Relaxation rate of a kinetically constrained spin chain

In equilibrium the sites of an infinite chain independently hold 0 or 1, with probabilities 1/3 and 2/3. Site i is redrawn at rate 1 in the surroundings 0·01, 0·11, 1·00, 1·01, 1·11 (the dot is site i), and is frozen otherwise. Bound the generator's gap Δ.

All bounds are rounded outwards (lower ones down, upper ones up). The percentage width comes from the printed bounds.

Minus the generator is H = Σhᵢ, where hᵢ = g(1 − average over site i), and the rate g depends on the context, which is written with a dot for that site. A site with 11 on its right is always mobile, so that string can spread to free any site, and only constants are invariant.

On 2 free sites (in parentheses) between fixed ones, the nonzero blocks of H are
0(00,01)01 (and 6 more with this spectrum): [[2,−2], [−1,1]]/3, eigenvalues 0, 1
0(00,01,10,11)11 (and 1 more with this spectrum): [[4,−2,−2,0], [−1,3,0,−2], [−1,0,3,−2], [0,−1,−1,2]]/3, eigenvalues 0, 1 (×2), 2
1(00,10,11)00: [[2,−2,0], [−1,3,−2], [0,−1,1]]/3, characteristic polynomial x(9x² − 18x + 7), eigenvalues 0, (3 − √2)/3, (3 + √2)/3
1(00,01,10,11)01: [[4,−2,−2,0], [−1,1,0,0], [−1,0,3,−2], [0,0,−1,1]]/3, characteristic polynomial x(x − 1)(3x² − 6x + 1), eigenvalues 0, (3 − √6)/3, 1, (3 + √6)/3

On 3 free sites, the slowest blocks of H are
0(000,001,010,011,100,101,110,111)01: [[2,−2,0,0,0,0,0,0], [−1,3,0,0,0,−2,0,0], [0,0,2,−2,0,0,0,0], [0,0,−1,3,0,0,0,−2], [0,0,0,0,4,−2,−2,0], [0,−1,0,0,−1,2,0,0], [0,0,0,0,−1,0,3,−2], [0,0,0,−1,0,0,−1,2]]/3, characteristic polynomial x(x − 1)(3x² − 6x + 2)(27x⁴ − 108x³ + 135x² − 54x + 4), eigenvalues 0, 0.0949, (3 − √3)/3, 0.575, 1, …
1(000,001,010,011,100,101,110,111)01: [[4,−2,0,0,−2,0,0,0], [−1,3,0,0,0,−2,0,0], [0,0,2,−2,0,0,0,0], [0,0,−1,3,0,0,0,−2], [−1,0,0,0,5,−2,−2,0], [0,−1,0,0,−1,2,0,0], [0,0,0,0,−1,0,3,−2], [0,0,0,−1,0,0,−1,2]]/3, characteristic polynomial x(x − 1)²(81x⁵ − 486x⁴ + 1035x³ − 924x² + 304x − 24), eigenvalues 0, 0.113, 0.476, 1 (×2), 1.44, …
1(000,010,100,110)10: [[4,−2,−2,0], [−1,1,0,0], [−1,0,3,−2], [0,0,−1,1]]/3, characteristic polynomial x(x − 1)(3x² − 6x + 1), eigenvalues 0, (3 − √6)/3, 1, (3 + √6)/3

Upper bounds. A test function Σₓe^(ikx)uₓ gives Δ ≤ f/S, its Dirichlet form over its variance, per site. Below, [w] is 1 where the string w occurs and 0 elsewhere. For u = [010] at k = π, f sums probability × rate × |change|² over one direction of each move that contributes: 0(1→0)01 4/81 × 1/3 × 1; 01(1→0)0 4/81 × 1/3 × 1; 01(1→0)11 16/243 × 1/3 × 1. S is the Fourier sum of the covariances at all distances, and both come from unrounded values. The best few distinct bounds from each length of string, with k the best multiple of π/2 or π/3 for each u:
u | mean | covariance at distance 0, 1, … | k | S | f | Δ ≤
[0] | 1/3 | 2/9 | 0 | 2/9 | 40/243 | 20/27
[01] | 2/9 | 14/81, −4/81 | π | 22/81 | 52/243 | 26/33
[11] | 4/9 | 20/81, 8/81 | 0 | 4/9 | 28/81 | 7/9
[010] | 2/27 | 50/729, −4/729, 8/729 | π | 74/729 | 40/729 | 20/37
[110] | 4/27 | 92/729, −16/729, −16/729 | π/3 | 92/729 | 68/729 | 17/23
[0101] | 4/81 | 308/6561, −16/6561, 56/6561, −16/6561 | π | 484/6561 | 124/2187 | 93/121
[01010] | 4/243 | 956/59049, −16/59049, 200/59049, −16/59049, … | π | 1484/59049 | 44/2187 | 297/371
[000000] | 1/729 | 0.00137, 0.000455, 80/531441, 26/531441, … | 0 | 1444/531441 | 44/19683 | 297/361
Optimizing u on 2, 3, 7, 9 sites (2, 4, 64, 256 parameters, 0.4 s) gives Δ ≤ 0.715, 0.440, 0.364, 0.361 at k = π.

Lower bounds. Let εₘ be the least nonzero level of m consecutive terms with the worst fixed boundary. Terms more than 2 apart commute, so their products are ≥ 0, and ‖h‖ ≤ 1. Squaring the block and adding its translates, as Knabe did, then gives Δ ≥ (mεₘ − 2²)/(m − 2), which no length below makes positive. More flexibly, a semidefinite program makes Σᵢⱼhᵢhⱼ/(m − |i − j|) − γΣhᵢ/m + Y⊗1 − 1⊗Y ≥ 0 on the block, where Y acts on the excited states of m − 1 terms, within each class of strings that they connect. Over all translates Y cancels and only distant products are missing, so H² ≥ γH and Δ ≥ γ.
m | largest matrix | εₘ ≥ | that boundary | unknowns in Y | γ | seconds
3 | 8 | 0.0949 | 0…01 | 28 | fails (≈ −0.40) | 0.05
4 | 16 | 0.0743 | 0…01 | 159 | fails (≈ −0.070) | 0.08
5 | 32 | 0.0743 | 0…10 | 721 | 0.0951 | 0.4
6 | 64 | 0.0743 | 0…00 | 3049 | 0.0953 | 7
7 | 128 | 0.1080 | 0…00 | – | not run | 0.06
8 | 256 | 0.1082 | 0…00 | – | not run | 0.2

What mattered at m = 5. Each version of that inequality is limited by a worst block state (uncertified), whose products at distance 0, 1, … add up to about the best γ, in units of its energy. With Y = 0 it has 5, 18, 35, 42, ≈0% of its energy on successive terms, whereas Y forces equal shares.
version | % of its energy in the leading contexts | products by distance | γ
Y = 0 | 0·01: 54, 1·00: 35, 0·11: 6, 1·01: 4, the rest: 1 | 1.000, −0.664, −0.654, 0.053, ≈0 | none
no products beyond distance 2 | 0·01: 54, 1·00: 18, 1·11: 15, 0·11: 8, the rest: 5 | 1.000, −0.200, −0.901 | none
full | 1·00: 97, 1·11: 2, 0·11: 1, the rest: <1 | 1.0000, −0.8459, −0.0880, 0.0274, 0.0016 | 0.0951

So 0.0953 ≤ Δ ≤ 0.361, a width of 74% of the upper bound.